Weighted Anderson clusters for a spin-(½, 1, ½) Heisenberg strip with three sites, two squares and four pentagons per cell

Each cell n ∈ ℤ has spins aₙ, bₙ and cₙ of lengths ½, 1 and ½ (ħ = 1), and

H = Σₙ [aₙ·cₙ + aₙ·aₙ₊₁ + aₙ·bₙ₊₁ + bₙ·bₙ₊₁ + bₙ·cₙ₊₁ + cₙ·aₙ₊₂].

Bound the ground-state energy per cell, e, by sharing each coupling among its copies in a finite cluster, equally and then optimally.

Gaps come from the printed, rounded bounds.

If the translates of K add up to H, then e is at least K's lowest level. All bounds are verified and rounded outwards. On the consecutive sites b₁, c₁, a₂, b₂, c₂, a₃, b₃ (written b₁…b₃), equal shares give

K = a₂·c₂ + a₂·a₃ + a₂·b₃ + (1/2) (b₁·b₂ + b₂·b₃) + b₁·c₂ + c₁·a₃.

The lowest sectors of K begin at −4.198 for total spin 0 (13 multiplets), −3.678 for 1 (30), −2.826 for 2 (29) and −1.634 for 3 (17). So e ≥ −4.198.

On b₁…c₃, equal shares give

K = (1/2) (a₂·c₂ + a₃·c₃ + b₁·b₂ + b₂·b₃ + b₁·c₂ + b₂·c₃) + a₂·a₃ + a₂·b₃ + c₁·a₃.

The lowest sectors of K begin at −3.926 for total spin ½ (43 multiplets), −3.435 for 3/2 (59), −2.632 for 5/2 (46) and −1.403 for 7/2 (23). So e ≥ −3.926.

The lowest multiplet has ⟨a₂·c₂⟩ = 0.03 and ⟨a₃·c₃⟩ = −0.09; ⟨b₁·b₂⟩ = −1.28 and ⟨b₂·b₃⟩ = −1.20; ⟨b₁·c₂⟩ = −0.97 and ⟨b₂·c₃⟩ = −0.71. To first order, moving part of a positive coupling to a copy with a higher mean raises the level. Optimizing and rounding gives

K = 0.6 a₂·c₂ + 0.4 a₃·c₃ + a₂·a₃ + a₂·b₃ + 0.45 b₁·b₂ + 0.55 b₂·b₃ + 0.15 b₁·c₂ + 0.85 b₂·c₃ + c₁·a₃.

The lowest sectors of K begin at −3.868 for total spin ½, −3.832 for 3/2, −3.047 for 5/2 and −1.722 for 7/2. So e ≥ −3.868. This cluster's −3.866 in the table below uses the shares before rounding.

Matrix-product states of bond dimension χ give e ≤ −2.255 (χ = 2), −2.524 (χ = 4), −2.768 (χ = 8), −2.907 (χ = 16), −2.991 (χ = 32) and −3.008 (χ = 48). For 7 of the 14 clusters tried, picked by their results, the table has the lower bound with equal shares, that level's total spin, and the bound with optimized shares. A gap is the distance to −3.008 as a fraction of |e| ≈ 3.008.

cluster | spins | states | equal shares | total spin | gap | optimized | gap | time
b₁…b₃ | 7 | 432 | −4.198 | 0 | 40% | −4.198 | 40% | 0.04 s
c₁…a₄ | 8 | 576 | −4.292 | 0 | 43% | −4.246 | 41% | 0.07 s
a₁…b₃ | 8 | 864 | −4.086 | ½ | 36% | −3.950 | 31% | 0.1 s
b₁…c₃ | 8 | 864 | −3.926 | ½ | 31% | −3.866 | 29% | 0.06 s
a₁…c₃ | 9 | 1728 | −3.787 | 1 | 26% | −3.615 | 20% | 0.1 s
c₁…c₄ | 10 | 3456 | −3.564 | 3/2 | 18% | −3.373 | 12% | 0.2 s
b₁…c₄ | 11 | 10368 | −3.402 | ½ | 13% | −3.300 | 9.7% | 0.7 s

So −3.300 ≤ e ≤ −3.008. The lower bound comes from the row b₁…c₄, whose shares are listed below.

On b₁…c₄, the rounded shares below, listed from left to right, prove e ≥ −3.300. At the optimum, some state of the lowest level gives all copies of a term one mean. The means are uncertified.

term | copies' means at equal shares | new shares | common mean at the optimum | trial state
aₙ·cₙ | −0.02, 0.05, −0.42 | 0.3, 0.5, 0.2 | −0.121 | −0.154
aₙ·aₙ₊₁ | −0.32, −0.09 | 0.42, 0.58 | −0.266 | −0.280
aₙ·bₙ₊₁ | −0.78, −0.68 | 0.42, 0.58 | −0.598 | −0.531
bₙ·bₙ₊₁ | −1.47, −0.89, −1.41 | 0.14, 0.48, 0.38 | −1.203 | −1.098
bₙ·cₙ₊₁ | −0.59, −0.86, −0.45 | 0.31, 0.23, 0.46 | −0.700 | −0.628
cₙ·aₙ₊₂ | −0.39, −0.51 | 0.64, 0.36 | −0.413 | −0.318

Periodic rings have the uncertified energies per cell −2.8749 for 3 cells (above [−3.300, −3.008]) and −2.8621 for 4 (above).

With coupling J on cₙ·aₙ₊₂, the cluster b₁…c₃ has these rounded best shares. The upper bounds use χ ≤ 16.

J | equal-share bound | shares of aₙ·cₙ | bₙ·bₙ₊₁ | bₙ·cₙ₊₁ | e ≥ | e ≤
0.25 | −3.439 | 0.5, 0.5 | 0.5, 0.5 | 0.1, 0.9 | −3.379 | −2.778
0.5 | −3.591 | 0.58, 0.42 | 0.46, 0.54 | 0.12, 0.88 | −3.528 | −2.799
1.5 | −4.278 | 0.65, 0.35 | 0.45, 0.55 | 0.15, 0.85 | −4.222 | −3.077
2 | −4.638 | 0.65, 0.35 | 0.45, 0.55 | 0.15, 0.85 | −4.583 | −3.294